The magnetization curve of a spin-(½, 1) Heisenberg strip with two sites, one triangle and two pentagons per cell

Each cell n ∈ ℤ has spins aₙ and bₙ of lengths ½ and 1 (ħ = 1), and

H = H₀ − h Sᶻ_total, with H₀ = Σₙ [2 (aₙ·bₙ + aₙ·aₙ₊₂) + aₙ·bₙ₊₁ + bₙ·aₙ₊₂].

Bound M, the ground state's Sᶻ per cell, for h ≥ 0.

Bounds on energies, M and h are rounded outwards (lower ones down, upper ones up). Widths come from the printed bounds.

Let e(h) be the ground-state energy per cell. At h = 1.5, the translates of

K = 1.6 a₁·b₁ + 0.4 a₂·b₂ + a₁·b₂ + 2 a₁·a₃ + b₁·a₃ − aᶻ₁ − 0.4 aᶻ₂ − 0.1 aᶻ₃ − 0.7 bᶻ₁ − 0.8 bᶻ₂

add up to H. The lowest sectors of K begin at −2.609 for total Sᶻ = −½ (18 states), −3.446 for ½ (18), −3.4573 for 3/2 (12) and −3.286 for 5/2 (5). So e(1.5) ≥ −3.458.

Below, L ≤ e comes in the same way from clusters of up to nine spins, with optimized weights. These are separate certificates, which are not printed, and L(1.5) = −3.202 improves on the bound from K. A matrix-product state with ⟨H₀⟩ ≤ ε and magnetization m (both rounded safely) gives e ≤ U = ε − hm, rounded up. Reversing all spins shows that M ≥ 0 for h > 0. A ground state at h is a trial state at h′, so (h′ − h)M ≤ U(h) − L(h′), and the best h′ on each side gives the last column. A cluster certificate proves M = 1.5 for h > 8.165.

h | ε | m | U | L | proved M
0 | −2.3969 | 0.5 | −2.3969 | −2.449 | within ±0.54
0.75 | −2.3969 | 0.5 | −2.7719 | −2.813 | 0.43 to 0.58
1.5 | −2.3969 | 0.5 | −3.1469 | −3.202 | 0.46 to 0.74
2.25 | −2.001 | 0.6951 | −3.5649 | −3.698 | 0.50 to 0.94
3 | −1.6071 | 0.8479 | −4.1508 | −4.317 | 0.63 to 1.02
3.75 | −1.3217 | 0.9331 | −4.8208 | −4.974 | 0.74 to 1.08
4.5 | −1.0454 | 1 | −5.5454 | −5.684 | 0.82 to 1.14
5.25 | −0.8528 | 1.0384 | −6.3044 | −6.441 | 0.88 to 1.19
6 | −0.5302 | 1.0956 | −7.1038 | −7.245 | 0.94 to 1.24
6.75 | −0.086 | 1.1651 | −7.9504 | −8.098 | 1.00 to 1.29
7.5 | 0.5993 | 1.2609 | −8.8574 | −8.969 | 1.07 to 1.36
8.25 | 2.5 | 1.5 | −9.875 | −9.875 | 1.5

The trial states stay at m ≈ 1/2 (1/3 of saturation) from h = 0 to 1.5, but with U − L up to 0.0551 there, M is held only loosely. The trial state at h = 0 has, averaged over n, ⟨aᶻₙ⟩ = −0.259, ⟨bᶻₙ⟩ = 0.759, ⟨aₙ·bₙ⟩ = −0.890, ⟨aₙ·bₙ₊₁⟩ = −0.450, ⟨aₙ·aₙ₊₂⟩ = 0.066 and ⟨bₙ·aₙ₊₂⟩ = −0.298.

At h = 0.75, the rows 0 and 1.5 give (−2.449 + 2.7719)/0.75 ≤ M ≤ (−2.7719 + 3.202)/0.75. That interval depends on the cluster (a run of sites in the order a₁, b₁, a₂, …) as follows. The row a₁…a₃ beats the −3.458 of K on the same cluster, because K has simple weights in place of the optimal ones.

best of up to three clusters of each length, by the sum of both L | L(0) | L(1.5) | M(0.75) | width, as a part of saturation | time
a₁…a₃ | −2.781 | −3.449 | 0 to 0.91 | 61% | 0.1 s
a₁…b₃ | −2.649 | −3.391 | 0.16 to 0.83 | 45% | 0.2 s
a₁…a₄ | −2.571 | −3.286 | 0.26 to 0.69 | 29% | 0.6 s
a₁…b₄ | −2.486 | −3.236 | 0.38 to 0.62 | 16% | 1 s
first table (up to 9 spins) | −2.449 | −3.202 | 0.43 to 0.58 | 10% | 3 s

The rounded table can't prove an exactly flat plateau, but it limits how wide one can be. A state of magnetization M has ⟨H₀⟩ ≥ L + hM for every row of the first table. To be a ground state it must lie at or below every trial energy, which is possible only between the fields listed here for chosen values of M.

M | ⟨H₀⟩ ≥ | lowest h | highest h
0 | −2.449 | 0 | (−2.3969 + 2.449)/0.5 ≤ 0.11
1/2 | −2.438 | 0 | (−2.001 + 2.438)/(0.6951 − 0.5) ≤ 2.24
1 | −1.184 | (−1.184 + 1.6071)/(1 − 0.8479) ≥ 2.78 | (−0.086 + 1.184)/(1.1651 − 1) ≤ 6.66